A one-dimensional cluster A₂B₂ with contact forces

The real line holds two bosons A of mass 1 and two bosons B of mass 1. H = Σpᵢ²/2mᵢ + Σgᵢⱼδ(xᵢ − xⱼ) over six pairs (ħ = 1), where g(AA) = 1, g(AB) = −1 and g(BB) = −1. Is A₂B₂ stable, and where is the bottom E of its spectrum?

Decimal bounds, including those on the margin of stability, are rounded outwards (lower ones down, upper ones up). Percentages come from the printed bounds.

A pair of reduced mass μ has the cusp exp(−κ|x|), with κ = −μg: κ(AA) = −1 × 1/2 = −1/2, κ(AB) = 1 × 1/2 = 1/2 and κ(BB) = 1 × 1/2 = 1/2. So AB is bound at −½ × 1/2 × 1 = −1/4 and B₂ is bound at −½ × 1/2 × 1 = −1/4.

Hall–Post: the internal kinetic energy is the sum of the pairs' relative ones with weights (mᵢ + mⱼ)/4, and each weight divides that pair's energy. Dropping the AA repulsion leaves E ≥ −4 × (1/4)/(1/2) − (1/4)/(1/2) = −5/2 = −2.5000.

Barta: E is at least the least Hψ/ψ of any positive ψ. The product ψ of the six cusps cancels every δ, and decays in each gap at the rate a = Σκ of the pairs spanning it. With vᵢ = −∂ᵢ ln ψ/mᵢ, the four orderings up to reflection have
ordering | a | v | Hψ/ψ = −Σ½mv² | probability
AABB | 1/2, 2, 3/2 | −1/2, −3/2, 1/2, 3/2 | −1/8 − 9/8 − 1/8 − 9/8 = −5/2 | 3/19
ABAB | 1/2, 1, 3/2 | −1/2, −1/2, −1/2, 3/2 | −1/8 − 1/8 − 1/8 − 9/8 = −3/2 | 6/19
ABBA | 1/2, 1, 1/2 | −1/2, −1/2, 1/2, 1/2 | −1/8 − 1/8 − 1/8 − 1/8 = −1/2 | 9/19
BAAB | 3/2, 1, 3/2 | −3/2, 1/2, −1/2, 3/2 | −9/8 − 1/8 − 1/8 − 9/8 = −5/2 | 1/19
The least value, in AABB and BAAB, proves E ≥ −5/2 = −2.5000. The probabilities go as 1/Πa, halved for ABBA and BAAB with no separate mirror image, and averaging gives E ≤ −47/38 ≤ −1.2368.

The v need not be a gradient. Squaring ∂ᵢ + mᵢvᵢ proves E ≥ −max Σ½mv² whenever the separation speeds of two neighbours, before and after their exchange, add up to at least −2g: −2 for AA, 2 for AB and 2 for BB. The optimum rounds to this, with v reversed and negated in mirror images.
ordering | v | Σ½mv²
AABB | −0.22, −1.22, 0.22, 1.22 | 1.5368
ABAB | −0.9, −0.53, 0.03, 1.4 | 1.5259
ABBA | −1.13, −0.5, 0.5, 1.13 | 1.5269
BAAB | −1.13, 0.5, −0.5, 1.13 | 1.5269
In ABAB, for instance, AB has 0.37 + 1.63 = 2 with BAAB, BA has 0.56 + 1.44 = 2 with AABB and AB has 1.37 + 0.63 = 2 with ABBA. Hence E ≥ −1.5368.

For an upper bound, let the rate in a gap depend freely on the two groups that it separates: a = 0.8 for A–AB₂, 1.4 for B–A₂B, 1.8 for A₂–B₂ and 1.3 for AB–AB.
ordering | probability | v | Σ½mv² | contacts Σga
AABB | 0.2505 | −0.8, −1, 0.4, 1.4 | 1.880 | 0.8 − 1.8 − 1.4 = −2.4
ABAB | 0.3469 | −0.8, −0.5, −0.1, 1.4 | 1.430 | −0.8 − 1.3 − 1.4 = −3.5
ABBA | 0.3035 | −0.8, −0.5, 0.5, 0.8 | 0.8900 | −0.8 − 1.3 − 0.8 = −2.9
BAAB | 0.0991 | −1.4, 0.1, −0.1, 1.4 | 1.970 | −1.4 + 1.3 − 1.4 = −1.5
The unrounded entries give E ≤ −1.4117, and sums of 3, 8 and 24 such functions, with identical particles told apart and then symmetrized, give −1.4386, −1.4482 and −1.4501 (1.4 s).

Against E ≤ −1.4501, relative gaps are 72% for Hall–Post, 72% for Barta and 5.5% for the unrounded v, whose bound is −1.5299 (10 ms). Dropping the AA repulsion lowers that to −1.848. Uncertified, the optimum's multipliers (and the trial state) give probability 0.332 (0.362) to ABAB, 0.331 (0.271) to AABB and 0.205 (0.265) to ABBA, the trial state's three likeliest orderings, while ⟨δ⟩ is 0.16 (0.28) for AA, 0.62 (0.61) for AB and 0.74 (0.73) for BB.

The same bound on the fragments gives thresholds of −1 for A + AB₂, −1/2 for AB + AB, at least −0.4445 for B + A₂B and −1/4 for A₂ + B₂. So A₂B₂ is stable, by at least 0.4501 and at most 0.5299, against A + AB₂.